Temple and Schur bounds for Fe₃Mn₂ as an edge-capped cubane

Sites 1, 2, 5 are Fe³⁺ (s = 5/2); sites 3, 4 are Mn²⁺ (s = 5/2). H = Σ J Sᵢ·Sⱼ over 8 bonds (model values, cm⁻¹):
J = 60 on 1–5, 2–5
J = 30 on 1–2
J = 10 on 1–3, 1–4, 2–3, 2–4
J = 3 on 3–4
Bound E(S), the lowest energy of total spin S, and find the ground state's spin.

Bounds are rounded outwards (lower ones down, upper ones up), and the squared elements w and the terms of Schur's sum are rounded up. Errors and differences come from the printed numbers.

With S(…) summing spins, H is H₀ = 30 S₁·S₂ + 60 S(1,2)·S₅ + 3 S₃·S₄ + 10 S(1,2,5)·S(3,4) plus V = −10 S₃·S₅ − 10 S₄·S₅. If S(1,2), S(1,2,5) and S(3,4) have spins a, b and c, H₀ has Kambe's levels ε = −15 a(a+1) + 25 b(b+1) − 3.5 c(c+1) + 5 S(S+1) − 551.25. Piece by piece,
  −10 S₃·S₅ ≥ −10×(5/2)×(5/2) = −62.5
  −10 S₄·S₅ ≥ −10×(5/2)×(5/2) = −62.5
So V ≥ −62.5 − 62.5 = −125.

By Weyl, a sector's nth level is at least its nth ε − 125; ρ is this bound for n = 2. Its first Kambe state has ⟨H⟩ = η ≥ E, where each bond of V adds J × projection factors × the dot product of the groups it joins. V's squared elements w to other states follow from 6j symbols, and only nonzero ones are listed. Temple gives E ≥ η − Σw/(ρ − η) if η < ρ. The Schur complement gives E ≥ L if L < ρ and Σ w/(ε − 125 − L) ≤ η − L.

S = 5/2, 111 multiplets: (a, b, c) = (5, 5/2, 5) at ε = −843.75, (5, 5/2, 4) at −808.75, (4, 3/2, 4) at −783.75, (5, 5/2, 3) at −780.75, …
  η = −843.75 − 10×(1/2)×(−5/7)×(−15) − 10×(1/2)×(−5/7)×(−15) = −26625/28, between −950.8929 and −950.8928, and ρ = −933.75.
  To (5, 7/2, 5) at −668.75: w = (−10 − 10)²×675/196 < 1377.6
  Temple: E ≥ −950.8929 − 1377.6/17.1428 ≥ −1031.26, worse than Weyl's −968.75.
  Schur: L = −959.22 works, as 1377.6/165.47 ≤ 8.3254 ≤ 8.3271.

S = 3/2, 84 multiplets: (a, b, c) = (5, 5/2, 4) at ε = −833.75, (5, 5/2, 3) at −805.75, (5, 5/2, 2) at −784.75, (4, 3/2, 3) at −780.75, …
  η = −833.75 − 10×(1/2)×(−5/7)×(−25/2) − 10×(1/2)×(−5/7)×(−25/2) = −25845/28, between −923.036 and −923.035, and ρ = −930.75.
  To (5, 7/2, 4) at −658.75: w = (−10 − 10)²×675/392 < 688.8
  Temple fails, as η ≥ ρ.
  Schur: L = −930.76 works, as 688.8/147.01 ≤ 4.686 ≤ 7.724. Only L < ρ stops L from rising, although V doesn't couple the first state to the second.

S = 1/2, 45 multiplets: (a, b, c) = (5, 5/2, 3) at ε = −820.75, (5, 5/2, 2) at −799.75, (4, 3/2, 2) at −774.75, (4, 3/2, 1) at −760.75, …
  η = −820.75 − 10×(1/2)×(−5/7)×(−10) − 10×(1/2)×(−5/7)×(−10) = −24981/28, between −892.179 and −892.178, and ρ = −924.75.
  To (5, 7/2, 3) at −645.75: w = (−10 − 10)²×45/98 < 183.7
  Temple fails, as η ≥ ρ.
  Schur: L = −924.76 works, as 183.7/154.01 ≤ 1.193 ≤ 32.581. Only L < ρ stops L from rising, although V doesn't couple the first state to the second.

S = 7/2, 120 multiplets: (a, b, c) = (5, 5/2, 5) at ε = −808.75, (4, 3/2, 5) at −783.75, (5, 5/2, 4) at −773.75, (4, 3/2, 4) at −748.75, …
  η = −808.75 − 10×(1/2)×(−5/7)×(−23/2) − 10×(1/2)×(−5/7)×(−23/2) = −24945/28, between −890.893 and −890.892, and ρ = −908.75.
  To (5, 7/2, 5) at −633.75: w = (−10 − 10)²×2925/392 < 2985
  Temple fails, as η ≥ ρ.
  Schur: L = −910.56 works, as 2985/151.81 ≤ 19.663 ≤ 19.667.

Diagonalization certifies −956.372 ≤ E(5/2) ≤ −956.371. Errors from that upper end, relative to η − E ≈ −950.8928 + 956.371 = 5.4782, with Schur and Ritz keeping the lowest Kambe states exactly:
  Weyl: ≥ −968.75 (226%)
  Temple: ≥ −1031.26 (1367%)
  1 to 9 states: ≥ −959.22 (52%), ≤ −950.8928 (100%)
  16 states: ≥ −956.402 (0.57%), ≤ −956.289 (1.5%)
Second-order perturbation theory, −950.8928 − 1377.6/175 ≈ −958.76, is too low by 44% of η − E.

For other spins Weyl gives E(9/2) ≥ −888.75 from (5, 5/2, 5), E(11/2) ≥ −833.75 from (5, 5/2, 5), E(13/2) ≥ −768.75 from (5, 5/2, 5), and no less for the rest. So S = 5/2 is lowest, by between −930.76 + 956.371 = 25.611 and −923.035 + 956.372 = 33.337 cm⁻¹.